Zero-point energy of ³¹P⁸⁰Se from local energies

The ²Π state of ³¹P⁸⁰Se, not rotating and with electron spin ignored, is modelled in cm⁻¹ on the whole line by

H = −1.933 d²/dx² + V, V = 40050y² + 800y⁴, y = 1 − e⁻ˣ < 1.

Here x = 1.6(r − 2.057) for a bond length r in Å, and the reduced mass 22.322 u gives the kinetic coefficient K = 1.933. V was fitted to CCSD(T)/def2-TZVPP energies from 1.86 to 2.32 Å (rms error 3 cm⁻¹ about its unrounded minimum) and made to keep a single well outside that range; the rounded numbers define H.

Enclose the lowest eigenvalue E₀, and test the spectroscopic formulas for ³¹P⁸⁰Se against it. All claims are about this model, not about experiment.

Bounds, including any figure marked "at least", are rounded outwards (lower ones down, upper ones up). Slacks and percentages come from the printed numbers.

Expanding, V = 40050(x² − x³ + 0.6033x⁴ + …). Perturbation theory then gives levels Y₀₀ + ωₑ(v + ½) − ωₑxₑ(v + ½)², with ωₑ = 2√(1.933·40050) = 556.4769537, ωₑxₑ = 1.8750824 and Dunham's constant Y₀₀ = 0.0144794.

A Morse curve D(y − η)² has levels (2v + 1)√(KD)(1 − η) − K(v + ½)². With D = 40056 and η = 0, V minus that curve is about −6y² + 800y⁴, which is at least −0.012 (lowest at y = 0.061). So

E₀ ≥ √(1.933·40056) − 1.933/4 − 0.012 ≥ 277.764.

For A = d/dx + W(y), H = K A†A + U with U = V − KW² + K(1 − y)dW/dy, so E₀ ≥ min U. A linear W repeats the Morse comparison. A term wy² in W keeps U bounded below for |w| < √(800/1.933) = 20.3. Take

W = −0.5 + 143.95y,
U ≈ 277.7721 − 4.858y² + 800y⁴.

U has minima 277.7647 at y = −0.055 and 277.7647 at y = 0.055, so E₀ ≥ 277.764. That is no real gain over the Morse bound. It is still 0.020 under the best upper bound below, 277.7841116. In an uncertified grid solution the discarded K⟨A†A⟩ accounts for under 10⁻⁵ cm⁻¹, and the rest is the mean of U above the bound.

From above, take φ = exp(−143.5x − 144e⁻ˣ). Integrating by parts, 288⟨yⁿ⁺¹⟩ = (1 − n)⟨yⁿ⟩ + n⟨yⁿ⁻¹⟩, so ⟨y⟩ = 0.003472, ⟨y²⟩ = 0.0034722222222, ⟨y³⟩ = 1.206×10⁻⁵ and ⟨y⁴⟩ = 3.608526×10⁻⁵. The kinetic energy is 1.933·143.5/2, and

E₀ ≤ ⟨H⟩ ≈ 138.69275000 + 139.06250000 + 0.02886821, at most 277.7841183.

The local energy Hφ/φ ≈ 277.869 − 32.69y² + 800y⁴ has variance σ² = 0.0084718. Also V ≥ 40000y², which puts E₁ above 829.8. Temple's inequality, E₀ ≥ ⟨H⟩ − σ²/(E₁ − ⟨H⟩), then lowers ⟨H⟩ by 0.0084718/(829.8 − 277.7841183) ≈ 0.00001535, to E₀ ≥ 277.7841028.

Now multiply φ by a polynomial F(y). Any positive ψ gives Barta's bound E₀ ≥ min Hψ/ψ, which is the factorization with W = −ψ′/ψ; a linear program chooses F for it. Temple's bound uses the F of lowest energy (Ritz's). Each slack is the distance below 277.7841116, relative to the anharmonic shift |E₀ − ωₑ/2| = 0.454.

degree ≤ | Barta | slack | Temple | slack | Ritz (upper) | time
0 | 277.53 | 56% | 277.7841028 | 0.0019% | 277.7841183 | 200 ms
2 | 277.764 | 4.4% | 277.7841079 | 0.00081% | 277.7841127 | 400 ms
4 | 277.765 | 4.2% | 277.7841114 | 4.4×10⁻⁵% | 277.7841116 | 500 ms
6 | 277.78391 | 0.044% | 277.7841115 | 2.2×10⁻⁵% | 277.7841116 | 700 ms
8 | 277.7841093 | 0.00051% | 277.7841115 | 2.2×10⁻⁵% | 277.7841116 | 1.3 s

Barta's certificate for degree ≤ 4 is F = 1 + 4×10⁻⁵ y + 0.025y² + 0.02y³ + 0.002y⁴. Its local energy dips to 277.7654 at y = −0.056 and 277.7653 at y = 0.053, while φ has an rms width of 0.059 in y. Sturm's theorem shows that neither F nor (H − 277.765)(Fφ)/φ has a root with y ≤ 1.

Barta's bound passes Temple's for φ alone at degree 8. For ³¹P⁸⁰Se the best enclosure is 277.7841115 ≤ E₀ ≤ 277.7841116 cm⁻¹. Hence ωₑ/2 = 278.238 is too high by at least 0.45, ωₑ/2 − ωₑxₑ/4 = 277.7697 is too low by at least 0.014 and ωₑ/2 − ωₑxₑ/4 + Y₀₀ = 277.7841857 is too high by at least 7.4×10⁻⁵.

Gaps and ratios use the printed bounds unless stated. Intermediate decimals and uncertified values are each rounded from full precision. The final lower bound is the table's at degree 6, and the worked certificates are lower rungs.